The ⁵G terms of g⁴ with Coulomb repulsion in a trap: a test of Hund's second rule by pair counting

Four electrons occupy the 18 states of one l = 4 shell, without spin–orbit coupling. With n_λ the number of pairs of orbital angular momentum λ,
H = 100 n₀ + 37 n₁ + 25 n₂ − 2 n₃ − 5 n₄ − 21 n₅ − 14 n₆ − 21 n₇ + 26 n₈,
scaled and rounded from Coulomb repulsion between nodeless oscillator orbitals, less its monopole part. Bound E, the lowest of the two ⁵G terms, and compare it with the term that Hund's rules pick.

Bounds are rounded outwards (lower ones down, upper ones up), and the distance to Hund's term up. Gaps and percentages come from the printed numbers.

Hund's term ⁵N occurs once and contains the determinant with m = 4, 3, 2, 1 up. That has n₃ = 50/99, n₅ ≈ 1.68 and n₇ ≈ 3.81, so, from the unrounded numbers, E(⁵N) ≈ −116.404.

Minimizing ⟨H⟩ over mean n_λ ≥ 0, under conditions that every state obeys, bounds E from below. Of the 6 pairs, spin 2 makes Y = n₁ + n₃ + n₅ + n₇ = S(S + 1)/2 + 3·4·2/8 = 6 triplets. L = 4 fixes X = 2 n₁ + 6 n₂ + 12 n₃ + 20 n₄ + 30 n₅ + 42 n₆ + 56 n₇ + 72 n₈ at 20 + 4·2·20 = 180. So E ≥ −126.0, at n₅ = 6. The squares of the charge and spin multipoles of rank k ≤ 8 can't be negative: G_k = 4 + 2 Σ R_k n_λ ≥ 0 and G′_k = 12 + 2 (Σ_(λ odd) − 3 Σ_(λ even)) R_k n_λ ≥ 0, with the 6j symbol R_k = 9(−1)^λ{4 4 λ; 4 4 k}. With v particles unpaired (the seniority), the quasi-spin Casimir gives n₀ = (4 − v)(16 − v)/36. Only v = 4 occurs here, so n₀ = 0.

Each step imposes the violated condition that raises the bound most. Bounds come from the unrounded minima.
1. G₂ = 4 + (1540 n₀ + 1309 n₁ + 883 n₂ + 334 n₃ − 230 n₄ − 665 n₅ − 791 n₆ − 392 n₇ + 784 n₈)/770 is −13/11 there. Imposing G₂ ≥ 0 gives E ≥ −111.5, at n₃ ≈ 0.766, n₅ = 127/27 and n₇ = 35/66. In its place, G₆ (which was −1.1) would give −114.0.
Now all 16 hold. The linear program's multipliers give a certificate, in which no term after the first is negative in this sector. Using Σ n_λ = 6,
H = −66199/594 + (2663/33) n₀ + (239/11) n₁ + (568/33) n₂ + (81/11) n₄ + (364/33) n₆ + (1019/33) n₈ + (665/54) G₂ − (133/792) (X − 180) ≥ −66199/594.

The best ⁵G vector in 8 determinants, with n_λ ≈ 0, 0.07, 0, 1.65, 0, 3.06, 0, 1.22, 0, gives E ≤ −90.4. Its excess of 21.1 over −111.5 comes from the certificate's terms (multiplier times value in the unrounded state), led by (665/54)·1.58 for G₂ (92%) and (239/11)·0.0745 for n₁ (8%). The linear program (3 ms) leaves a gap of 81% of 26.1, that vector's distance to ⁵N. For O cubic in the fermion operators, O†O + OO† ≥ 0 has no three-body part. These T1 and T2 conditions (0.1 s) raise the bound to −100.9 (gap 40%).
So 15.5 ≤ E − E(⁵N) ≤ 26.1, with the lower bound from the run with T1 and T2, whose own certificate isn't printed. The ⁵G terms obey Hund's second rule, as is proved from step 1 on.

Lower and upper bounds on the lowest term of each of these types, measured from ⁵N:
term | how many | linear program | + T1, T2 | at most
⁵S | 1 | 11.5 | 20.9 | 85.7
⁵D | 2 | 7.3 | 19.0 | 31.9
⁵F | 1 | 6.2 | 17.4 | 65.9
⁵G | 2 | 4.9 | 15.5 | 26.1
⁵H | 1 | 3.2 | 13.1 | 58.6
⁵I | 2 | 1.2 | 10.3 | 38.6
⁵K | 1 | −1.1 | 7.2 | 20.5
⁵L | 1 | −3.8 | 3.8 | 41.3